Bounds on the magnetization curve of the spin-1/2 Heisenberg antiferromagnet on a modulated ruby lattice, J = (1, 3/4, 1/3)

Spins 1/2 sit on an infinite ruby lattice with a periodic pattern of couplings. Its 2D cell has six sites (A1 to A3, B1 to B3), and B2(0,−1) is B2 shifted by (0,−1) cells. Each cell's twelve bonds form three symmetry classes:
class 1, J₁ = 1: A1–A2, A1–A3, A2–A3 (making triangles)
class 2, J₂ = 3/4: B1–B2, B1–B3, B2–B3 (making triangles)
class 3, J₃ = 1/3: A1–B1, A1–B2(0,−1), A2–B2(−1,0), A2–B3, A3–B1(−1,0), A3–B3(0,−1) (making hexagons)
H = Σ J Sᵢ·Sⱼ − h Σ Sᶻᵢ counts each bond once, with ħ = 1. Bound the ground-state energy per site e at every h ≥ 0, and the field h* at which all spins become polarized.

Decimal bounds and ranges are rounded outwards (lower ends down, upper ends up). Gaps and the trial energy's size come from the rounded bounds.

Let c₁, c₂, c₃ be the mean of ⟨S·S⟩ over each class, and m that of ⟨Sᶻ⟩, which by site letter is m = (1/2)m(A) + (1/2)m(B). Then e = (1/2)c₁ + (3/8)c₂ + (1/3)c₃ − hm. A piece with total spin T has Tᶻ ≤ T, so any rising line under its levels, plotted against T, is an operator inequality in Tᶻ. Averaged over the piece's symmetry copies, it holds for these means in any state. S₁, S₂, … are a piece's spins as listed, and a sum of spins shares its letter with its quantum number.

The bond A1–A2 has levels −3/4, 1/4 at T = 0, 1, so c₁ ≥ max[−3/4, 2m(A) − 3/4].
The bond B1–B2 likewise gives c₂ ≥ max[−3/4, 2m(B) − 3/4].
The bond A1–B1 likewise gives c₃ ≥ max[−3/4, m(A) + m(B) − 3/4].
(a) On the triangle {A1, A2, A3}, T = S₁+S₂+S₃ gives S₁·S₂ + S₁·S₃ + S₂·S₃ = (1/2)T(T+1) − 9/8. Its lowest level for each T is −3/4, 3/4 at T = 1/2, 3/2, and Tᶻ averages to 3m(A). So
  3c₁ ≥ max[−3/4, (9/2)m(A) − 3/2].
(b) The triangle {B1, B2, B3} has the levels of (a), and Tᶻ averages to 3m(B). So
  3c₂ ≥ max[−3/4, (9/2)m(B) − 3/2].
(c) On the two-arm star {A1, B1, B2(0,−1)}, K = S₂+S₃ and T = S₁+K give S₁·K = (1/2)T(T+1) − (1/2)K(K+1) − 3/8. Its lowest level for each T is −1, 1/2 at T = 1/2, 3/2, and Tᶻ averages to m(A) + 2m(B). So
  2c₃ ≥ max[−1, (3/2)m(A) + 3m(B) − 7/4].

Minimizing e under these, with c₁ ≤ 1/4, c₂ ≤ 1/4, c₃ ≤ 1/4, |m(A)| ≤ 1/2 and |m(B)| ≤ 1/2, gives a broken line:
h | optimal c₁, c₂, c₃ | optimal m(A), m(B) | e ≥
0 to 2/3 | −1/4, −1/4, −1/2 | 1/12, 1/6 | −37/96 − (1/8)h
2/3 to 43/24 | −1/4, −1/4, −5/12 | 1/6, 1/6 | −103/288 − (1/6)h
43/24 to 49/24 | −1/4, 0, −1/4 | 1/6, 1/3 | −5/24 − (1/4)h
above 49/24 | 1/4, 1/4, 1/4 | 1/2, 1/2 | 29/96 − (1/2)h
As e is concave in h, and its slope is at least −1/2, only the corners need proof, each by a positive combination of the inequalities:
  h = 0: e = (1/2)c₁ + (3/8)c₂ + (1/3)c₃ ≥ −1/8 − 3/32 − 1/6 = −37/96
  h = 2/3: e = (1/3)(c₃ − m(A) − m(B)) + (1/2)c₁ + (3/8)c₂ ≥ −1/4 − 1/8 − 3/32 = −15/32
  h = 43/24: e = (1/3)(c₃ − m(A) − m(B)) + (1/8)c₁ + (3/16)(2c₁ − 3m(A)) + (3/16)(2c₂ − 3m(B)) ≥ −1/4 − 1/32 − 3/16 − 3/16 = −21/32
  h = 49/24: e = (1/12)(c₃ − m(A) − m(B)) + (1/4)(2c₁ − 3m(A)) + (3/16)(2c₂ − 3m(B)) + (1/16)(4c₃ − 3m(A) − 6m(B)) ≥ −1/16 − 1/4 − 3/16 − 7/32 = −23/32

Trial states give upper bounds. In the cone state the spins have azimuth 0° at A1, 120° at A2, 240° at A3, 180° at B1, 60° at B2, 300° at B3, advancing by 120° and 240° per cell along the axes, and one polar angle θ. So e ≤ −(37/192) sin²θ + (29/96) cos²θ − (1/2)h cos θ, which is least at cos θ = (48/95)h, up to 1.
State 1 has each class-1 triangle at its lowest level with T = Tᶻ = 1/2, shared equally by its sites, and the other spins up: c₁ = −1/4, c₂ = 1/4, c₃ = 1/12 and m = 1/3, so e ≤ −1/288 − (1/3)h.
State 2 has all spins up: c₁ = 1/4, c₂ = 1/4, c₃ = 1/4 and m = 1/2, so e ≤ 29/96 − (1/2)h.

The pieces are added one at a time below. Gaps are relative to 0.192, the size of the trial energy at h = 0. The last column is what the inequalities allow once e is at most the trial energy, before that is rounded.
h | e ≥ from bonds | with (a) | with (b) | with (c) | e ≤ | gap | m over its saturated value
0 | −0.907 | −0.657 | −0.469 | −0.386 | −0.192 (cone) | 101% | ≤ 0.52
0.5 | −0.907 | −0.657 | −0.469 | −0.448 | −0.224 (cone) | 117% | ≤ 0.65
1 | −0.907 | −0.685 | −0.525 | −0.525 | −0.336 (state 1) | 98% | ≤ 0.74
1.5 | −0.907 | −0.726 | −0.608 | −0.608 | −0.503 (state 1) | 55% | 0.15 to 0.80
2 | −0.907 | −0.768 | −0.726 | −0.709 | −0.697 (state 2) | 6.3% | 0.40 to 1.00

Above h = 49/24 the lower bound equals the polarized state's energy, so h* ≤ 49/24. The cone is lower than that state up to h = 95/48. Small tilts εu, with u = 9, −5, −5, −3, −3, 4 on A1, A2, A3, B1, B2, B3 and reversed with each step along the first axis, do better. As Σ(uᵢ − uⱼ)² is 392, 98 and 578 by class, they change a cell's energy by ε²/2 times hΣSᵢuᵢ² − ΣJSᵢSⱼ(uᵢ − uⱼ)² = (165/2)h − 3949/24, which is negative for h < 359/180. So 1.994 ≤ h* ≤ 2.042.